Lowest energy at 6 flux quanta per cell in a square lattice with plane group p4

A spinless charge in the infinite plane has H = (−i∇ − A)² + V, with

V = 0.3 C₁ − 0.2 C₂ + 0.1 C₃
C₁ = cos x + cos y
C₂ = cos(2x + y) + cos(x − 2y)
C₃ = cos(2x − y) + cos(x + 2y)

Lengths are in units of a/2π and energies of (2πħ/a)²/2m, for a square of side a. Reciprocal vectors G = (h, j) have integer entries, and |G|² = h² + j². The field B = curl A is uniform, and B times the cell's area is 2π × 6. Bound the bottom E₀ of the spectrum.

Bounds are rounded outwards (lower ones down, upper ones up) unless marked ≈, and the factors exp(−X/2) and √(1 − exp(−X)) below are rounded up. Percentages come from the printed numbers.

The cell's area is 4π², so B ≈ 0.9549297, and without V the Landau levels are (2n + 1)B. Term by term V ≥ −(0.3×2 + 0.2×2 + 0.1×2) = −1.2, and subdividing the cell proves V ≥ v = −0.615. Hence E₀ ≥ B + v ≥ 0.339. By the diamagnetic inequality, E₀ is also at least its value with no field, which plane waves put above −0.095. To mix the two, let K = (−i∇ − A)² ≥ B and write H = 0.9K + (0.1K + V). The bracket is at least the bottom of −0.1∇² + V, which plane waves put above −0.340. So E₀ ≥ 0.9B − 0.340 ≥ 0.519, better than either.

Let P project on the lowest Landau level. It turns a wave exp(iG·r) into exp(−X/2) times a unitary, with X = |G|²/2B. These are the waves of V and V²:

wave | G² | sum of coefficients' sizes ≤ | X | exp(−X/2) ≤
C₁ | 1 | 2 | 0.524 | 0.770
C₂ | 5 | 2 | 2.618 | 0.271
C₃ | 5 | 2 | 2.618 | 0.271
C₄ = cos x cos y | 2 | 1 | 1.047 | 0.593
C₅ = cos 2x + cos 2y | 4 | 2 | 2.094 | 0.351
C₆ = cos 2x cos 2y | 8 | 1 | 4.19 | 0.124
C₇ = cos(3x + y) + cos(x − 3y) | 10 | 2 | 5.24 | 0.073
C₈ = cos(3x − y) + cos(x + 3y) | 10 | 2 | 5.24 | 0.073
C₉ = cos 4x + cos 4y | 16 | 2 | 8.38 | 0.016
C₁₀ = cos 3x cos 3y | 18 | 1 | 9.425 | 0.009
C₁₁ = cos(4x + 2y) + cos(2x − 4y) | 20 | 2 | 10.5 | 0.006
C₁₂ = cos(4x − 2y) + cos(2x + 4y) | 20 | 2 | 10.5 | 0.006

So ‖PVP‖ ≤ 0.6×0.77 + 0.4×0.271 + 0.2×0.271 = 0.6246. Each wave leaks out of the level with amplitude √(1 − exp(−X)), so the squared coupling to higher levels is at most (0.6×0.639 + 0.4×0.963 + 0.2×0.963)² ≤ 0.924. It's also at most ‖PV²P‖, and
V² = 0.14 + 0.08 C₄ − 0.005 C₅ − 0.06 C₆ − 0.05 C₇ + 0.07 C₈ − 0.02 C₉ − 0.04 C₁₀ + 0.02 C₁₁ + 0.005 C₁₂
makes that at most 0.14 + 0.08×0.593 + 0.01×0.351 + 0.06×0.124 + 0.1×0.073 + 0.14×0.073 + 0.04×0.016 + 0.04×0.009 + 0.04×0.006 + 0.01×0.006 ≤ 0.218. The two blocks of H are at least B − 0.6246 ≥ 0.3303 and 3B + v ≥ 2.2497. The 2×2 matrix with that diagonal and squared coupling 0.218 gives E₀ ≥ 0.222, which is no improvement. From above, the level's Gaussian state damps each wave by exp(−X). Centred at (1, 1)π, where C₁ ≈ −2.00, C₂ ≈ −2.00 and C₃ ≈ −2.00, it gives E₀ ≤ 0.615.

The unitaries for (1, 0) and (0, 1) commute up to exp(±2πi × 1/6), so they reduce to 6×6 clock and shift matrices, times phases exp(iθ₁) and exp(iθ₂). Now let P keep N levels. At each θ, Ritz's method gives an upper bound. Any E < (2N + 1)B + v is a lower one if no eigenvalue falls below it on subtracting [PV²P − (PVP)²]/[(2N + 1)B + v − E] (Schur). The best state's energy is stationary in θ, so a grid of half-spacing δ misses it by at most ½Σ|V(G)|(|h| + |j|)²δ² ≈ 3.00δ², an allowance that the lower bounds include.

N | (2N + 1)B + v | E₀ ≥ | E₀ ≤ | width/(B − E₀) | allowance for θ | time
1 | 2.25 | 0.575 | 0.600 | 6.8% | 0.00028 | 0.6 s
2 | 4.16 | 0.5861 | 0.5925 | 1.7% | 3.1×10⁻⁵ | 0.8 s
4 | 7.98 | 0.5884 | 0.5902 | 0.49% | 3.1×10⁻⁵ | 1.3 s
8 | 15.62 | 0.588905 | 0.588972 | 0.018% | 3.1×10⁻⁵ | 5.8 s
14 | 27.08 | 0.588907 | 0.588939 | 0.0087% | 3.1×10⁻⁵ | 13 s

So 0.588907 ≤ E₀ ≤ 0.588939, and the lattice lowers the energy by between 0.365990 and 0.366023. The lowest level's upper bound alone finds 97% of the proved 0.365990. At other fields:

flux quanta | B | E₀ | B − E₀
0 | 0 | [−0.095, −0.094] | [0.094, 0.095]
3 | 0.4775 | [0.195, 0.197] | [0.280, 0.283]
6 | 0.9549297 | [0.588907, 0.588939] | [0.365990, 0.366023]
12 | 1.9099 | [1.489, 1.490] | [0.419, 0.421]